15 spin-polarized electrons in a two-dimensional parabolic dot

N = 15 spin-polarized electrons have H = Σ½(pᵢ² + rᵢ²) + ΣV(rᵢⱼ) on ℝ², in oscillator units, with V = 0.5/r for each of 105 pair distances r. The ratio of the oscillator length to the effective Bohr radius is thus 0.5. E is the ground-state energy.

Bounds are rounded outwards (lower ones down, upper ones up). Gaps come from the printed numbers.

Filling shells gives 1 × 1 + 2 × 2 + 3 × 3 + 4 × 4 + 5 × 5 = 55 for V = 0, of which 54 is internal. Keeping fractions x of the internal kinetic energy and y of the trap leaves 54√(xy).

Tangent: convexity in r² gives 1/r ≥ 3/(2 × 3) − r²/(2 × 3³). Over 105 pairs that uses 15 × 0.5/3³ = 0.27778 of the trap, so E ≥ 1 + 54√0.72222 + 78.75/3, at least 73.14.

Pairs: give them 0.02 of the kinetic energy and 0.29 of the trap, as 0.04p²/15 + 0.29r²/30 + 0.5/r each. Its levels are certified to be at least 0.2627 in odd states. So E ≥ 1 + 54√(0.98 × 0.71) + 105 × 0.2627 ≥ 73.62. Giving them everything, as Hall and Post do, yields 57.04.

Onsager: centre a countercharge 15 on the centre of mass, ρ = 0, with surface density ∝ √(3.95² − ρ²). In the plane its potential is at least 11.25π(1 − ρ²/31.205)/3.95, and its self-energy is 67.5π/3.95. Spreading each electron on a sphere of radius 3.95/√45 costs at most √45/3.95. As field energy is positive, ΣV + 0.28674 × ½Σρᵢ² ≥ 0.5 × (80.528 − 25.474) up to rounding, so E ≥ 1 + 54√0.71326 + 27.527, at least 74.13.

From above, take the closed-shell determinant at internal frequency Ω. By relative quanta q, with 1/r in units of √(πΩ/2):
q | pairs | ⟨1/r⟩ | product
1 | 165/4 | 1/2 | 20.625
3 | 585/16 | 3/8 | 13.711
5 | 165/8 | 5/16 | 6.445
7 | 105/16 | 35/128 | 1.794
The sum is 42.575, so the energy is 1 + 27(Ω + 1/Ω) + 26.680√Ω, and Ω = 0.8 gives E ≤ 80.22.

Relative to the shift 80.22 − 55, the gaps are 28% for the tangent, 26% for pairs and 24% for Onsager, so 74.13 ≤ E ≤ 80.22.

For other N:
N | free | tangent point | tangent bound | radius | Onsager | Ω | upper
7 | 18 | 2.55 | 22.27 | 3.55 | 21.59 | 0.85 | 23.70
14 | 50 | 2.95 | 65.92 | 3.9 | 66.52 | 0.81 | 72.09
16 | 61 | 3.05 | 81.35 | 4 | 82.77 | 0.8 | 89.44
30 | 156 | 3.6 | 219.30 | 4.6 | 232.06 | 0.76 | 247.35